Moments of a positive wave function for a sextic potential on the line

(a) A particle on the line has H = −d²/dx² + V with V = x⁶ + 2x⁴ + 10x² (ħ²/2m = 1). E₀ is its lowest energy. Enclose E₀ by the method of Handy and Bessis, with no trial state.
(b) As in (a), with V = x⁶ + 4x⁴ + 10x².

Bounds are rounded outwards (lower ones down, upper ones up). Gaps and percentages come from the rounded numbers as printed.

(a) The ground state has no node, so work among even states. By symmetry all formulas are written for x > 0.

The lowest eigenfunction ψ is positive, so μₙ = (x²ⁿ e^(−x⁴/4 − x²/2), ψ) are moments of a positive measure; set μ₀ = 1. Moving H onto the test function gives Eμₙ = (H(x²ⁿ e^(−x⁴/4 − x²/2)), ψ), which fixes each next moment.

Eμ₀ = μ₀ + 12μ₁ gives μ₁ = (E − 1)/12. Now μ₁ ≥ 0, that is E ≥ 1.

Eμ₁ = −2μ₀ + 5μ₁ + 16μ₂ gives μ₂ = (E² − 6E + 29)/192. By Cauchy–Schwarz, μ₀μ₂ − μ₁² ≥ 0, that is −E² − 10E + 83 ≥ 0. Its real zeros are near −15.4 and 5.392. It is negative for E ≥ 5.4, so E₀ < 5.4.

Eμ₂ = −12μ₁ + 9μ₂ + 20μ₃ gives μ₃ = (E³ − 15E² + 275E − 453)/3840. By Cauchy–Schwarz, μ₁μ₃ − μ₂² ≥ 0, that is −E⁴ − 4E³ + 690E² − 1172E − 2393 ≥ 0. Its real zeros are near −29.0, −1.20, 2.9589 and 23.3. It is negative on [1, 2.95], so E₀ > 2.95.

Eμ₃ = −30μ₂ + 13μ₃ + 24μ₄ gives μ₄ = (E⁴ − 28E³ + 1070E² − 7628E + 23289)/92160. By Cauchy–Schwarz, μ₂μ₄ − μ₃² ≥ 0, that is −E⁶ + 10E⁵ + 1685E⁴ − 19364E³ − 34855E² − 309830E + 2145651 ≥ 0. Its real zeros are near −41.5, 3.5616, 13.9 and 39.6. It is negative on [3.57, 5.4], so E₀ < 3.57.

So 2.95 ≤ E₀ ≤ 3.57, a gap of 19% of the zero-point energy. Numerically (uncertified) E₀ ≈ 3.340. On the same scale the lower bounds 1.00 and 2.95 miss it by 70% and 12%, and the upper bounds 5.40 and 3.57 by 62% and 6.9%.

(b) The lowest eigenfunction ψ is positive, so μₙ = (x²ⁿ e^(−x⁴/4 − x²), ψ) are moments of a positive measure; set μ₀ = 1. Moving H onto the test function gives Eμₙ = (H(x²ⁿ e^(−x⁴/4 − x²)), ψ), which fixes each next moment.

Eμ₀ = 2μ₀ + 9μ₁ gives μ₁ = (E − 2)/9. Now μ₁ ≥ 0, that is E ≥ 2.

Eμ₁ = −2μ₀ + 10μ₁ + 13μ₂ gives μ₂ = (E² − 12E + 38)/117. By Cauchy–Schwarz, μ₀μ₂ − μ₁² ≥ 0, that is −2E² − 28E + 145 ≥ 0. Its real zeros are near −18.0 and 4.0227. It is negative for E ≥ 4.03, so E₀ < 4.03.

Eμ₂ = −12μ₁ + 18μ₂ + 17μ₃ gives μ₃ = (E³ − 30E² + 410E − 996)/1989. By Cauchy–Schwarz, μ₁μ₃ − μ₂² ≥ 0, that is −2E⁴ − 4E³ + 1185E² − 4052E + 674 ≥ 0. Its real zeros are near −26.9, 0.175, 3.35110 and 21.3. It is negative on [2, 3.351], so E₀ > 3.351.

Eμ₃ = −30μ₂ + 26μ₃ + 21μ₄ gives μ₄ = (E⁴ − 56E³ + 1700E² − 17776E + 45276)/41769. By Cauchy–Schwarz, μ₂μ₄ − μ₃² ≥ 0, that is −2E⁶ + 52E⁵ + 2425E⁴ − 63368E³ + 354568E² − 1784240E + 4207980 ≥ 0. Its real zeros are near −36.1, 3.48071, 17.8 and 38.9. It is negative on [3.481, 4.03], so E₀ < 3.481.

So 3.351 ≤ E₀ ≤ 3.481, a gap of 3.8% of the zero-point energy. Numerically (uncertified) E₀ ≈ 3.4498. On the same scale the lower bounds 2.000 and 3.351 miss it by 42% and 2.9%, and the upper bounds 4.030 and 3.481 by 17% and 0.90%.